Seven quantum particles joined as a network of 13 bonds: bounds from springs

Seven distinguishable particles of mass 1, except that number 4 has mass 2, move in the two-dimensional continuum at zero total momentum. They are bonded along 15, 16, 17, 25, 26, 27, 34, 36, 37, 45, 46, 47, 57, and H = Σpᵢ²/2mᵢ + Σ_bonds v(r), with ħ = 1. Bound the ground-state energy E for v = −1/r and v = r⁴.

Bounds are rounded outwards (lower ones down, upper ones up), and the constants in their formulas in the safe direction. Percentages come from the printed numbers.

If the kinetic energy is at least Σap², with each p conjugate to its bond, then E is at least the sum of the lowest levels e(a) of ap² + v. The naive split divides each particle's 1/2m equally among its bonds. Any springs kr²/2 on the bonds give a split that wastes nothing: if their ground state has ⟨r²⟩ = D on a bond, then a = kD²/2 and p = Σₗ⟨rₗ·r⟩pₗ/⟨r²⟩ (optimized Hall–Post). In the tables D, a and e are rounded down in turn, and sums count each bond of a row. For k = 1 the normal modes' z = ω² solve (z − 3)²(z − 4)(z³ − 14z² + 60z − 73) = 0, and are 2.06, 3, 3, 4, 5.46, 6.47, so Σω = ΣD ≈ 11.78.
bonds | naive a | D | a
15, 25 | 1/6 + 1/8 = 7/24 | 0.97289 | 0.47325
16, 26 | 1/6 + 1/8 = 7/24 | 0.99306 | 0.49308
17, 27 | 1/6 + 1/10 = 4/15 | 0.94179 | 0.44348
34 | 1/6 + 1/16 = 11/48 | 0.83284 | 0.34681
36 | 1/6 + 1/8 = 7/24 | 0.97611 | 0.47639
37 | 1/6 + 1/10 = 4/15 | 0.95103 | 0.45222
45 | 1/16 + 1/8 = 3/16 | 0.80315 | 0.32252
46 | 1/16 + 1/8 = 3/16 | 0.79236 | 0.31391
47 | 1/16 + 1/10 = 13/80 | 0.74649 | 0.27862
57 | 1/8 + 1/10 = 9/40 | 0.86483 | 0.37396

For v = −1/r, scaling gives e(a) = −1/a. The best springs obey k ∝ 1/D^(3/2), solved by iteration (0.06 s) and rounded.
bond | naive e | e at k = 1 | tuned k | D | a | e
15 (×2) | −3.429 | −2.114 | 0.51 | 1.3085 | 0.4366 | −2.291
16 (×2) | −3.429 | −2.029 | 0.48 | 1.3635 | 0.4461 | −2.242
17 (×2) | −3.750 | −2.255 | 0.54 | 1.2557 | 0.4257 | −2.350
34 | −4.364 | −2.884 | 0.79 | 0.9786 | 0.3782 | −2.645
36 | −3.429 | −2.100 | 0.54 | 1.2551 | 0.4253 | −2.352
37 | −3.750 | −2.212 | 0.6 | 1.1773 | 0.4158 | −2.406
45 | −5.334 | −3.101 | 0.86 | 0.9235 | 0.3667 | −2.728
46 | −5.334 | −3.186 | 0.83 | 0.9449 | 0.3705 | −2.700
47 | −6.154 | −3.590 | 1 | 0.8348 | 0.3484 | −2.871
57 | −4.445 | −2.675 | 0.7 | 1.0573 | 0.3912 | −2.557
Summing over bonds gives E ≥ −54.026 (naive), −32.544 (k = 1) and −32.025 (tuned k). Parabolas α + 2.95 kr²/2 that touch v lie above it, so envelope theory gives Σα + Σω ≤ −23.994 + 9.311 × √2.95, and E ≤ −8.001. A Gaussian with variances sD has ⟨H⟩ ≤ 2.3277/s − 15.299/√s, so E ≤ −25.138 at s = 0.0926. Write it as exp(−ρ²/4s). Any function of this hyperradius ρ sees at most −0.77590∇² − 49.602/ρ in 12 dimensions, the operator that reproduces those terms, so E ≤ −26.206.
Thus −32.025 ≤ E ≤ −26.206. Relative to the best upper bound, the three splits fall short by 106%, 24% and 22%, and the envelope misses by 69%. Tuning the springs closes 8% of the gap left at k = 1.

For v = r⁴, scaling gives e(a) ≥ 2.34482 a^(2/3). The best springs obey k ∝ D, solved by iteration (0.06 s) and rounded.
bond | naive e | e at k = 1 | tuned k | D | a | e
15 (×2) | 1.031 | 1.4239 | 0.99 | 0.99005 | 0.48519 | 1.4478
16 (×2) | 1.031 | 1.4634 | 1 | 1.00525 | 0.50526 | 1.4874
17 (×2) | 0.971 | 1.3636 | 0.96 | 0.96312 | 0.44524 | 1.3672
34 | 0.878 | 1.1574 | 0.87 | 0.87942 | 0.33642 | 1.1342
36 | 1.031 | 1.4302 | 0.99 | 0.99871 | 0.49372 | 1.4647
37 | 0.971 | 1.3814 | 0.98 | 0.97938 | 0.47000 | 1.4174
45 | 0.768 | 1.1027 | 0.85 | 0.85551 | 0.31105 | 1.0764
46 | 0.768 | 1.0830 | 0.83 | 0.84044 | 0.29313 | 1.0347
47 | 0.698 | 1.0002 | 0.8 | 0.80160 | 0.25702 | 0.9478
57 | 0.867 | 1.2171 | 0.9 | 0.90188 | 0.36602 | 1.1998
Summing over bonds gives E ≥ 12.047 (naive), 16.8738 (k = 1) and 16.8798 (tuned k). Parabolas α + 2.53 kr²/2 that touch v lie below it, so envelope theory gives Σα + Σω ≥ −4.546 + 11.411 × √2.53, and E ≥ 13.604. A Gaussian with variances sD has ⟨H⟩ ≤ 2.8529/s + 91.688 s², so E ≤ 17.143 at s = 0.25. Functions of its hyperradius see at most −0.95097∇² + 0.54577 ρ⁴ in 12 dimensions, so E ≤ 17.063.
Thus 16.8798 ≤ E ≤ 17.063. Relative to the best upper bound, the three splits fall short by 29%, 1.1% and 1.1%, and the envelope misses by 20%. Tuning the springs closes 3% of the gap left at k = 1.